The second gap of the optical superlattice −3 cos 2x − 6 cos 8x

An atom on the infinite line has H = −d²/dx² + V with V = −3 cos 2x − 6 cos 8x, of period π, in recoil units. Bound the gap between bands 2 and 3.

Bounds are rounded outwards (lower ones down, upper ones up). Percentages, and bounds on the gap for this V, come from the printed numbers.

V is even, so by Floquet theory gap n lies between the levels aₙ and bₙ that grow out of cos nx and sin nx. Here they are a₂ and b₂, of period π. Adding the amplitudes gives V ≥ v = −9.

a₂ is the second level among 1, cos 2x, cos 4x, …, where
V × 1 = −3 cos 2x − 6 cos 8x
V cos 2x = −1.5 − 1.5 cos 4x − 3 cos 6x − 3 cos 10x
V cos 4x = −1.5 cos 2x − 3 cos 4x − 1.5 cos 6x − 3 cos 12x
V cos 6x = −3 cos 2x − 1.5 cos 4x − 1.5 cos 8x − 3 cos 14x
V cos 8x = −3 − 1.5 cos 6x − 1.5 cos 10x − 3 cos 16x
Twice the mean of f(H − E)g, for f and g up to cos 8x, is the matrix

  [−2E, −3, 0, 0, −6]
  [−3, 4 − E, −1.5, −3, 0]
  [0, −1.5, 13 − E, −1.5, 0]
  [0, −3, −1.5, 36 − E, −1.5]
  [−6, 0, 0, −1.5, 64 − E]

At E = 4.373 its pivots in Gaussian elimination (exact in sign) are −8.75, 0.656, 5.20, 4.46 and −0.661. As two are negative, min–max gives a₂ < 4.373. On the omitted waves H − E ≥ q² + v − E, where q ≥ 10 is the wave number. So the Schur complement is at least the matrix minus Σ uuᵀ/(q² + v − E), with u each wave's column of couplings. For the lower bound take E = 4.29:

omitted | u | denominator
cos 10x | (0, −3, 0, 0, −1.5) | 100 − 9 − 4.29 = 86.71
cos 12x | (0, 0, −3, 0, 0) | 144 − 9 − 4.29 = 130.71
cos 14x | (0, 0, 0, −3, 0) | 196 − 9 − 4.29 = 182.71
cos 16x | (0, 0, 0, 0, −3) | 256 − 9 − 4.29 = 242.71

The entries that change are
(2, 2): −0.29 − 9/86.71 ≈ −0.3937943
(2, 5): 0 − 4.5/86.71 ≈ −0.0518971
(3, 3): 8.71 − 9/130.71 ≈ 8.6411453
(4, 4): 31.71 − 9/182.71 ≈ 31.6607416
(5, 5): 59.71 − 2.25/86.71 − 9/242.71 ≈ 59.6469701

The pivots become −8.58, 0.655, 5.21, 4.47 and 0.239. As only one is negative, a₂ ≥ 4.29.

b₂ is the lowest level among sin 2x, sin 4x, sin 6x, …, where
V sin 2x = −1.5 sin 4x + 3 sin 6x − 3 sin 10x
V sin 4x = −1.5 sin 2x + 3 sin 4x − 1.5 sin 6x − 3 sin 12x
V sin 6x = 3 sin 2x − 1.5 sin 4x − 1.5 sin 8x − 3 sin 14x
V sin 8x = −1.5 sin 6x − 1.5 sin 10x − 3 sin 16x
V sin 10x = −3 sin 2x − 1.5 sin 8x − 1.5 sin 12x − 3 sin 18x
Up to sin 10x the matrix is

  [4 − E, −1.5, 3, 0, −3]
  [−1.5, 19 − E, −1.5, 0, 0]
  [3, −1.5, 36 − E, −1.5, 0]
  [0, 0, −1.5, 64 − E, −1.5]
  [−3, 0, 0, −1.5, 100 − E]

At E = 3.51 its pivots are 0.490, 10.9, 8.71, 60.2 and −0.636. As one is negative, b₂ < 3.51. For the lower bound take E = 3.508:

omitted | u | denominator
sin 12x | (0, −3, 0, 0, −1.5) | 144 − 9 − 3.508 = 131.492
sin 14x | (0, 0, −3, 0, 0) | 196 − 9 − 3.508 = 183.492
sin 16x | (0, 0, 0, −3, 0) | 256 − 9 − 3.508 = 243.492
sin 18x | (0, 0, 0, 0, −3) | 324 − 9 − 3.508 = 311.492

The entries that change are
(2, 2): 15.492 − 9/131.492 ≈ 15.42355
(2, 5): 0 − 4.5/131.492 ≈ −0.03422
(3, 3): 32.492 − 9/183.492 ≈ 32.44295
(4, 4): 60.492 − 9/243.492 ≈ 60.45504
(5, 5): 96.492 − 2.25/131.492 − 9/311.492 ≈ 96.44600

The pivots become 0.492, 10.9, 8.76, 60.2 and 0.279. As none is negative, b₂ ≥ 3.508.

So 0.78 ≤ a₂ − b₂ ≤ 0.865. With other numbers of waves in each sector:

waves | b₂ | a₂ | uncertainty/gap | time
2 | [3.40, 3.86] | [3.8, 5.0] | 210% | 3 ms
3 | [3.49, 3.61] | [4.16, 4.69] | 82% | 3 ms
4 | [3.49, 3.61] | [4.28, 4.42] | 33% | 3 ms
5 | [3.5082, 3.5094] | [4.290, 4.373] | 11% | 3 ms
6 | [3.50832, 3.50872] | [4.2972, 4.3001] | 0.42% | 3 ms
7 | [3.508339, 3.508368] | [4.29742, 4.29791] | 0.066% | 3 ms
8 | [3.508339, 3.508368] | [4.297451, 4.297499] | 0.0098% | 2 ms
9 | [3.50834043, 3.50834060] | [4.297452, 4.297475] | 0.0029% | 3 ms
10 | [3.50834043, 3.50834048] | [4.29745302, 4.29745346] | 6.2×10⁻⁵% | 3 ms

The gap therefore lies in [0.78911254, 0.78911303].

Perturbatively, a₂ − b₂ is about twice the amplitude for scattering from wave number −2 to 2. Keeping only forward steps:
−2 → 0 → 2: (−1.5)×(−1.5)/4 ≈ 0.563
Twice that is about 1.13, which is 1.43 times the true value.

Changing one amplitude:

amplitude of cos 8x | a₂ − b₂
6 | [1.10, 1.11]
0 | [0.932, 0.933]
−3 | [0.858, 0.859]
−6 | [0.789, 0.790]
−12 | [0.663, 0.664]
−18 | [0.549, 0.550]